BH₂⁶⁺ as an unsymmetric line: a two-sided bound from Temple's inequality, with the next level bounded by Sturmians

An electron moves around these fixed nuclei, with positions (x, y, z) in bohr:
  1: charge 5 at (0, 0, 0.001)
  2: charge 1 at (0, 0, 0.241)
  3: charge 1 at (0, 0, −0.335)
E is the ground-state energy. In atomic units, without the constant repulsion between the nuclei, H = −∇²/2 + V, where V is the sum over the nuclei of −(charge)/(distance from the nucleus). Write Δ for ∇².
A variational calculation with many Gaussians gives E ≈ −18.715 (computed). It guides the search, but the proof does not rely on it. The task is to bound E from both sides, without a basis set. Proved bounds are rounded outwards at each step, and the window comes from the printed bounds.

Let E₁ be the next level among states that are even in x and y, as the lowest one is. On these states (H − E)(H − E₁) ≥ 0, as no level lies between. For a trial state with mean ⟨H⟩ < E₁ and variance σ² = ⟨H²⟩ − ⟨H⟩², that gives
  ⟨H⟩ − σ²/(E₁ − ⟨H⟩) ≤ E ≤ ⟨H⟩ (Temple's inequality).
E₁ may be replaced by a proved lower bound that is still above ⟨H⟩, but not by a variational estimate, which is too high. So first bound E₁ from below.

Let T = (k² − ∇²)/2. By the Birman–Schwinger principle, H has as many levels below −k²/2 as −kT⁻¹V has eigenvalues above k. For one nucleus of charge Z, that operator's eigenvalues are Z/n, and its eigenfunctions are the Sturmians of shell n, which are hydrogen-like orbitals that all have the exponent k. Keep the shells n ≤ N on each nucleus, and raise its other eigenvalues to Z/(N + 1). In the inner product ⟨f|T|g⟩, that gives
  −kT⁻¹V ≤ C + F,
where the number C is the sum of Z/(N + 1) over the nuclei, and F is the sum of Z(1/n − 1/(N + 1)) times the projection on each shell that is kept. F has finite rank, so its eigenvalues are those of a small matrix of the Sturmians' overlaps. These are polynomials times exponentials, such as (1 + kR) exp(−kR) for two 1s Sturmians a distance R apart. If C plus F's second largest eigenvalue on these states is at most k, then E₁ ≥ −k²/2. Each step tries one more shell on each group of nuclei, up to N = 3, and keeps the best if it gains enough. Here are the smallest such k, rounded up, as shells are added, where N is listed for the groups of nuclei {1}, {2} and {3}:
  N | size of the matrix | C | k | F's two largest eigenvalues | −k²/2, rounded down
  1, 1, 1 | 3 | 3.500 | 3.84 | 3.022, 0.332 | −7.4
One more step, not shown, raises the bound by less than 5% of its distance from the computed E, so it is not kept. At k = 3.84, the condition was verified in interval arithmetic, which proves E₁ ≥ −7.4.

Terms that are alike share a coefficient, and are written as sums:
  Σ is over all the nuclei
  Σ_A is over nucleus 1
  Σ_B is over nucleus 2
  Σ_C is over nucleus 3
  Σ_K is over the pair (1, 2), 0.24 apart
  Σ_L is over the pair (1, 3), 0.34 apart
  Σ_M is over the pair (2, 3), 0.58 apart
  Σ_T is over the triple (1, 2, 3)
Inside a sum, a, b and d are the electron's distances from the first, second and third nucleus. So |∇a| = 1 and Δa = 2/a, and c = ∇a·∇b is the cosine of the angle between the directions to the two nuclei. Also r² = x² + y² + z².

Now take ψ = P, with P a combination of Slater-like functions, so that Hψ = VP − ΔP/2. The variance is the mean square of Hψ/ψ − ⟨H⟩, the deviation of the local energy. The tables of regions show where that is large, but do not steer the search. Each round scans a fixed list of functions, with exponents and constants sized from the variational calculation, skipping any that are nearly combinations of those in use. Of the candidates that do not raise ⟨H⟩ too far, it keeps the one that gives the least σ². The others shown are sampled afterwards, favouring a low σ² or ⟨H⟩ but leaving out near-ties with the one kept. These rounds are only computed, and the last state is then treated rigorously.

Using the computed E, draw an exponent at random near 0.9√(−2E), and round it. Start with equal orbitals on all the nuclei, P = Σ(exp(−5.4a)).
Then ⟨H⟩ ≈ −16.1 and σ² ≈ 200. Temple's correction is about 200/8.7 ≈ 23.

Round 1. The variance comes from these regions:
  region | probability | share of σ² | mean deviation there
  within 0.1 of nucleus 1 | 4% | 15% | −24
  within 0.1 of nucleus 2 | 3% | 31% | 29
  within 0.1 of nucleus 3 | 3% | 37% | 40
  in between | 83% | 17% | −1
  over 0.5 from every nucleus | 7% | under 0.5% | −0.3
Some of the candidates have these Laplacians:
  f = Σ_A(exp(−5.4a)), Δf = Σ_A((29.16 − 10.8/a) exp(−5.4a)).
  f = Σ_K(exp(−5.4a)/(1 + b)), Δf = Σ_K((−10.8/(a(1 + b)) + 29.16/(1 + b) − 2/(b(1 + b)²) + 10.8c/(1 + b)² + 2/(1 + b)³) exp(−5.4a)).
  f = Σ_K(exp(−5a − 5b)), Δf = Σ_K((−10/a − 10/b + 50 + 50c) exp(−5a − 5b)).
  f = Σ_K(exp(−4.32a − 1.08b)), Δf = Σ_K((−8.64/a − 2.16/b + 1.1664(17 + 8c)) exp(−4.32a − 1.08b)).
  f = z² exp(−5.4√(0.05 + r²))/(0.05 + r²), Δf = (2/(0.05 + r²) − 37.8z²/((0.05 + r²)√(0.05 + r²)) − 14z²/(0.05 + r²)² + 29.16r²z²/(0.05 + r²)² + 27r²z²/((0.05 + r²)²√(0.05 + r²)) + 8r²z²/(0.05 + r²)³) exp(−5.4√(0.05 + r²)).
With the coefficients that minimize σ² for each of the 90 candidates, the results include:
  function | its coefficient | ⟨H⟩ | σ²
  Σ_A(exp(−5.4a)) | 14 | −18.67 | 2.36
  Σ_K(exp(−5.4a)/(1 + b)) | 21 | −18.60 | 7.71
  Σ_K(exp(−5a − 5b)) | no gain (meaning under about 1%)
  Σ_K(exp(−4.32a − 1.08b)) | 170 | −18.41 | 13.5
  z² exp(−5.4√(0.05 + r²))/(0.05 + r²) | no gain
  Σ_T((a + b + d) exp(−1.8a − 1.8b − 1.8d)) | 12 | −15.14 | 89.6
Keep Σ_A(exp(−5.4a)). Rounded, P = Σ(exp(−5.4a)) + 14 Σ_A(exp(−5.4a)).
Then ⟨H⟩ ≈ −18.67 and σ² ≈ 2.4. Temple's correction is about 2.4/11 ≈ 0.22.

Round 2. The variance comes from these regions:
  region | probability | share of σ² | mean deviation there
  within 0.1 of nucleus 1 | 8% | 32% | 0.9
  within 0.1 of nucleus 2 | 2% | 8% | −2.7
  within 0.1 of nucleus 3 | 1% | 12% | 3
  in between | 83% | 39% | −0.2
  over 0.5 from every nucleus | 6% | 9% | 1.9
Some of the candidates have these Laplacians:
  f = Σ_A(a² exp(−5.4a)), Δf = Σ_A((6 − 32.4a + 29.16a²) exp(−5.4a)).
  f = Σ_K(a² exp(−5.4b)), Δf = Σ_K((6 − 10.8a²/b + 29.16a² − 21.6ac) exp(−5.4b)).
  f = Σ_M(exp(−4.32a − 1.08b)), Δf = Σ_M((−8.64/a − 2.16/b + 1.1664(17 + 8c)) exp(−4.32a − 1.08b)).
  f = Σ_K((a − b) exp(−5.4a)), Δf = Σ_K((2/a − 10.8(a − b)/a − 2/b + 10.8(c − 1) + 29.16(a − b)) exp(−5.4a)).
  f = Σ_M(exp(−2.7a − 2.7b)/(a + b)), Δf = Σ_M((−5.4/(a(a + b)) − 5.4/(b(a + b)) + 14.58(1 + c)/(a + b) − 2/(a(a + b)²) − 2/(b(a + b)²) + 10.8(1 + c)/(a + b)² + 4(1 + c)/(a + b)³) exp(−2.7a − 2.7b)).
With the coefficients that minimize σ² for each of the 89 candidates, the results include:
  function | its coefficient | ⟨H⟩ | σ²
  Σ_A(a² exp(−5.4a)) | −4.9 | −18.701 | 2.02
  Σ_K(a² exp(−5.4b)) | −3.0 | −18.683 | 1.98
  Σ_M(exp(−4.32a − 1.08b)) | 2.7 | −18.664 | 1.60
  Σ_K((a − b) exp(−5.4a)) | 5.1 | −18.665 | 1.19
  Σ_M(exp(−2.7a − 2.7b)/(a + b)) | 11 | −18.690 | 0.814
Keep Σ_M(exp(−2.7a − 2.7b)/(a + b)). Rounded, P = Σ(exp(−5.4a)) + 65 Σ_A(exp(−5.4a)) + 11 Σ_M(exp(−2.7a − 2.7b)/(a + b)).
Then ⟨H⟩ ≈ −18.690 and σ² ≈ 0.81. Temple's correction is about 0.81/11 ≈ 0.074.

Round 3. The variance comes from these regions:
  region | probability | share of σ² | mean deviation there
  within 0.1 of nucleus 1 | 9% | 4% | −0.2
  within 0.1 of nucleus 2 | 2% | 18% | −2.7
  within 0.1 of nucleus 3 | 1% | 24% | 2.6
  in between | 83% | 39% | within ±0.05
  over 0.5 from every nucleus | 5% | 15% | 1.5
Some of the candidates have these Laplacians:
  f = Σ_L(exp(−4.32a − 1.08b)), Δf = Σ_L((−8.64/a − 2.16/b + 1.1664(17 + 8c)) exp(−4.32a − 1.08b)).
  f = Σ_M(exp(−5.4a − 2.7b)), Δf = Σ_M((−10.8/a − 5.4/b + 7.29(5 + 4c)) exp(−5.4a − 2.7b)).
  f = Σ_K(b² exp(−5.4a)), Δf = Σ_K((6 − 10.8b²/a + 29.16b² − 21.6bc) exp(−5.4a)).
  f = Σ_K(b exp(−5.4a)), Δf = Σ_K((2/b − 10.8b/a + 29.16b − 10.8c) exp(−5.4a)).
  f = Σ_M((a + b)² exp(−2.7a − 2.7b)), Δf = Σ_M((4(a + b)/a − 5.4(a + b)²/a + 4(a + b)/b − 5.4(a + b)²/b + 4(1 + c) − 21.6(1 + c)(a + b) + 14.58(1 + c)(a + b)²) exp(−2.7a − 2.7b)).
With the coefficients that minimize σ² for each of the 88 candidates, the results include:
  function | its coefficient | ⟨H⟩ | σ²
  Σ_L(exp(−4.32a − 1.08b)) | −12 | −18.700 | 0.701
  Σ_M(exp(−5.4a − 2.7b)) | 24 | −18.700 | 0.454
  Σ_K(b² exp(−5.4a)) | −13 | −18.709 | 0.565
  Σ_K(b exp(−5.4a)) | −12 | −18.709 | 0.474
  Σ_M((a + b)² exp(−2.7a − 2.7b)) | −3.1 | −18.702 | 0.705
Keep Σ_M(exp(−5.4a − 2.7b)). Rounded, P = Σ(exp(−5.4a)) + 120 Σ_A(exp(−5.4a)) + 15 Σ_M(exp(−2.7a − 2.7b)/(a + b)) + 20 Σ_M(exp(−5.4a − 2.7b)).
Then ⟨H⟩ ≈ −18.699 and σ² ≈ 0.46. Temple's correction is about 0.46/11 ≈ 0.042.

Round 4. The variance comes from these regions:
  region | probability | share of σ² | mean deviation there
  within 0.1 of nucleus 1 | 9% | 8% | −0.2
  within 0.1 of nucleus 2 | 2% | 13% | −0.9
  within 0.1 of nucleus 3 | 1% | 6% | −0.1
  in between | 83% | 49% | within ±0.05
  over 0.5 from every nucleus | 5% | 24% | 1.4
Some of the candidates have these Laplacians:
  f = Σ_C(a exp(−10a)), Δf = Σ_C((2/a − 40 + 100a) exp(−10a)).
  f = Σ_B(exp(−15a)), Δf = Σ_B((225 − 30/a) exp(−15a)).
  f = Σ_B(a exp(−15a)), Δf = Σ_B((2/a − 60 + 225a) exp(−15a)).
With the coefficients that minimize σ² for each of the 87 candidates, the results include:
  function | its coefficient | ⟨H⟩ | σ²
  Σ_A(a² exp(−5.4a)) | −16 | −18.710 | 0.329
  Σ_C(a exp(−10a)) | 6.3 | −18.699 | 0.421
  Σ_B(exp(−15a)) | −1.1 | −18.702 | 0.296
  Σ_B(a exp(−15a)) | 16 | −18.702 | 0.334
Keep Σ_B(exp(−15a)). Rounded, P = Σ(exp(−5.4a)) + 67 Σ_A(exp(−5.4a)) + 5 Σ_M(exp(−2.7a − 2.7b)/(a + b)) + 23 Σ_M(exp(−5.4a − 2.7b)) − Σ_B(exp(−15a)).
Then ⟨H⟩ ≈ −18.702 and σ² ≈ 0.30. Temple's correction is about 0.30/11 ≈ 0.027.

Round 5. The variance comes from these regions:
  region | probability | share of σ² | mean deviation there
  within 0.1 of nucleus 1 | 9% | 14% | −0.5
  within 0.1 of nucleus 2 | 2% | 3% | 0.2
  within 0.1 of nucleus 3 | 1% | 5% | −1.2
  in between | 83% | 45% | −0.03
  over 0.5 from every nucleus | 5% | 33% | 1.3
Some of the candidates have these Laplacians:
  f = Σ_K(ab exp(−2.7a − 2.7b)), Δf = Σ_K((2a/b + 2b/a − 5.4a(2 + c) − 5.4b(2 + c) + 2c + 14.58ab(1 + c)) exp(−2.7a − 2.7b)).
With the coefficients that minimize σ² for each of the 86 candidates, the results include:
  function | its coefficient | ⟨H⟩ | σ²
  Σ_K(ab exp(−2.7a − 2.7b)) | −14 | −18.7126 | 0.150
  Σ_A(a² exp(−5.4a)) | −12 | −18.7132 | 0.121
  z² exp(−5.4√(0.05 + r²))/(0.05 + r²) | 2.3 | −18.7022 | 0.283
Keep Σ_A(a² exp(−5.4a)). Rounded, P = Σ(exp(−5.4a)) + 44 Σ_A(exp(−5.4a)) + 3 Σ_M(exp(−2.7a − 2.7b)/(a + b)) + 15.5 Σ_M(exp(−5.4a − 2.7b)) − 0.9 Σ_B(exp(−15a)) − 12 Σ_A(a² exp(−5.4a)).
Then ⟨H⟩ ≈ −18.713 and σ² ≈ 0.12. Temple's correction is about 0.12/11 ≈ 0.011.

Round 6. The variance comes from these regions:
  region | probability | share of σ² | mean deviation there
  within 0.1 of nucleus 1 | 9% | 16% | −0.09
  within 0.1 of nucleus 2 | 2% | 16% | 0.4
  within 0.1 of nucleus 3 | 1% | 18% | within ±0.05
  in between | 84% | 48% | −0.01
  over 0.5 from every nucleus | 4% | 2% | 0.17
Some of the candidates have these Laplacians:
  f = Σ_L((b² − a²) exp(−10b)), Δf = Σ_L((20a²/b − 60b − 100a² + 40ac + 100b²) exp(−10b)).
  f = Σ_C(exp(−10a)), Δf = Σ_C((100 − 20/a) exp(−10a)).
  f = Σ_C(exp(−5.4a)/(0.2 + a)), Δf = Σ_C((−10.8/(a(0.2 + a)) + 29.16/(0.2 + a) − 2/(a(0.2 + a)²) + 10.8/(0.2 + a)² + 2/(0.2 + a)³) exp(−5.4a)).
  f = Σ_L(a² exp(−5.4b)), Δf = Σ_L((6 − 10.8a²/b + 29.16a² − 21.6ac) exp(−5.4b)).
With the coefficients that minimize σ² for each of the 85 candidates, the results include:
  function | its coefficient | ⟨H⟩ | σ²
  Σ_L((b² − a²) exp(−10b)) | 2.2 | −18.7139 | 0.0935
  Σ_C(exp(−10a)) | −0.42 | −18.7140 | 0.0635
  z² exp(−5.4√(0.05 + r²))/(0.05 + r²) | 2.5 | −18.7142 | 0.0863
  Σ_C(exp(−5.4a)/(0.2 + a)) | −0.087 | −18.7141 | 0.0657
  Σ_L(a² exp(−5.4b)) | no gain
Keep Σ_C(exp(−10a)). Rounded, P = Σ(exp(−5.4a)) + 24 Σ_A(exp(−5.4a)) + 2.3 Σ_M(exp(−2.7a − 2.7b)/(a + b)) + 5.4 Σ_M(exp(−5.4a − 2.7b)) − 0.45 Σ_B(exp(−15a)) − 9 Σ_A(a² exp(−5.4a)) − 0.4 Σ_C(exp(−10a)).
Then ⟨H⟩ ≈ −18.7139 and σ² ≈ 0.065. Temple's correction is about 0.065/11 ≈ 0.0059.
One more round still finds a gain, but only six rounds were planned, so stop here.

For the last state kept, integration with interval arithmetic on boxes, with separate bounds at the nuclei and far away, gives −18.71401 ≤ ⟨H⟩ ≤ −18.71380 and σ² ≤ 0.0652. Temple's correction is at most 0.0652/11.3 ≤ 0.00577, which proves −18.71978 ≤ E ≤ −18.71380, a window of 0.0060.